Entropy of the lattice gas with at most three particles to a bond on the triangular lattice

The infinite triangular lattice has a site at each integer (x,y). Bonds join sites that differ by (1,0), (0,1) or (1,−1). Each site holds n = 0 to 3 particles, and cᵢⱼ is 1 if nᵢ + nⱼ > 3 and otherwise 0. The Boltzmann weight has a factor (1 − cᵢⱼ) for each bond. Z sums these weights on a box of N sites with free boundaries. Bound p = lim (ln Z)/N, the entropy per site.

Bounds are rounded outwards (lower ones down, upper ones up). Gaps and percentages come from the printed numbers, unless stated otherwise.

Label sublattices by x − y mod 3, and give the states 0, 1, 2, 3 independent probabilities (1/2, 1/2, 0, 0) on sublattice 0 and sublattice 1; (1/3, 1/3, 1/3, 0) on sublattice 2, which breaks no exclusion. No state has an entropy above p, so p ≥ 0.8283.

Order the sites by y, then x, and write the weight as a product of one factor W per site, which depends on that site and on a few earlier ones, its shield. Summing over the last site turns its W into a number R(shield), and so on backwards, so each site multiplies Z by between min R and max R. Moving a positive factor from some sites in one W to their translates in another leaves p unchanged, and can make R more even. Site 0 is the origin, and its shield is the first k of 1, 2, … = (−1,0), (1,−1), (0,−1), (2,−1), (3,−1), (−2,0), (4,−1), (−3,0). States that break an exclusion within the shield cannot occur, and are left out.

With nothing moved, only the sites that interact with site 0 matter.
With the exclusion already obeyed on 1–3 and 2–3, W = (1 − c₀₁)(1 − c₀₂)(1 − c₀₃), so R(000) = 4, R(001) = R(010) = R(011) = R(100) = R(101) = R(110) = R(111) = 3, R(003) = R(030) = R(130) = R(230) = R(300) = R(310) = R(320) = R(330) = 1, and otherwise R = 2.
Hence 1 ≤ e^p ≤ 4, and 0.000 ≤ p ≤ 1.387.

At k = 3, move factors from 2 to 0; 1 to 0 and 3 to 0.
With the exclusion already obeyed on 1–3 and 2–3, W = (1 − c₀₁)(1 − c₀₂)(1 − c₀₃) · (11/10)^(n₀ − n₀² − n₂ + n₂²) · (15/16)^(2n₀² − n₁² − n₃²). The 30 sums run from R(030) = 1.772 to R(330) = 3.167.
Hence, rounding outwards, 1.771 ≤ e^p ≤ 3.167, and 0.571 ≤ p ≤ 1.153.

At k = 4, move factors from 3 to 0; 1 to 0; 2 to 0 and 1,2 to 0,4.
With the exclusion already obeyed on 1–3, 2–3 and 2–4, W = (1 − c₀₁)(1 − c₀₂)(1 − c₀₃) · (17/15)^(n₀ − n₀² − n₃ + n₃²) · (19/21)^(2n₀² − n₁² − n₂²) · (13/12)^(n₀n₄ − n₁n₂). The 85 sums run from R(0030) = 2.119 to R(2201) = 1.617 + 1.434 = 3.051.
Hence, rounding outwards, 2.119 ≤ e^p ≤ 3.051, and 0.750 ≤ p ≤ 1.116.

Next, arbitrary moved factors are optimized for each side separately, the lower one by a local search. The upper bound is then the Markov entropy decomposition, which replaces the entropy per site by that of a site given its shield. Gaps are relative to Δ ≈ 0.926, the midpoint of the best bounds.
k | shield states | p ≥ | p ≤ | gap/Δ | time
3 | 30 | 0.919 | 0.964 | 4.9% | 0.1 s
4 | 85 | 0.9211 | 0.9288 | 0.83% | 0.2 s
5 | 246 | 0.9211 | 0.9285 | 0.80% | 0.3 s
6 | 707 | 0.9227 | 0.9271 | 0.48% | 0.6 s
7 | 2,037 | 0.9236 | 0.9271 | 0.38% | 2 s
8 | 5,864 | 0.92612 | 0.92628 | 0.017% | 22 s

Adding (−3,0) at k = 8 divides the gap by 22, while adding (3,−1) at k = 5 removes 3.9% of it. The Bethe approximation, 0.9348, lies 0.92% of Δ above the best upper bound. At k = 5, the upper bound is 1.387 with nothing moved, 0.9768 with one-site factors, 0.9314 with pairs and 0.9285 with triples, as with all factors. Leaving one site that doesn't interact with site 0 out of the k = 5 shield raises the unrounded upper bound by these shares of Δ: (2,−1) 3.8%, (3,−1) 0.027%.

The local distribution that attains the k = 8 upper bound has, uncertified, ⟨nᵢ⟩ = 0.695, against 0.667 in the product state. With an added weight w^(nᵢ) for each site, w = 50/51 gives p ≤ 0.91257 and w = 51/50 gives p ≤ 0.94011. As p is convex in ln w, with slope ⟨nᵢ⟩, chords to p ≥ 0.92612 prove 0.684 ≤ ⟨nᵢ⟩ ≤ 0.707, averaged over sites.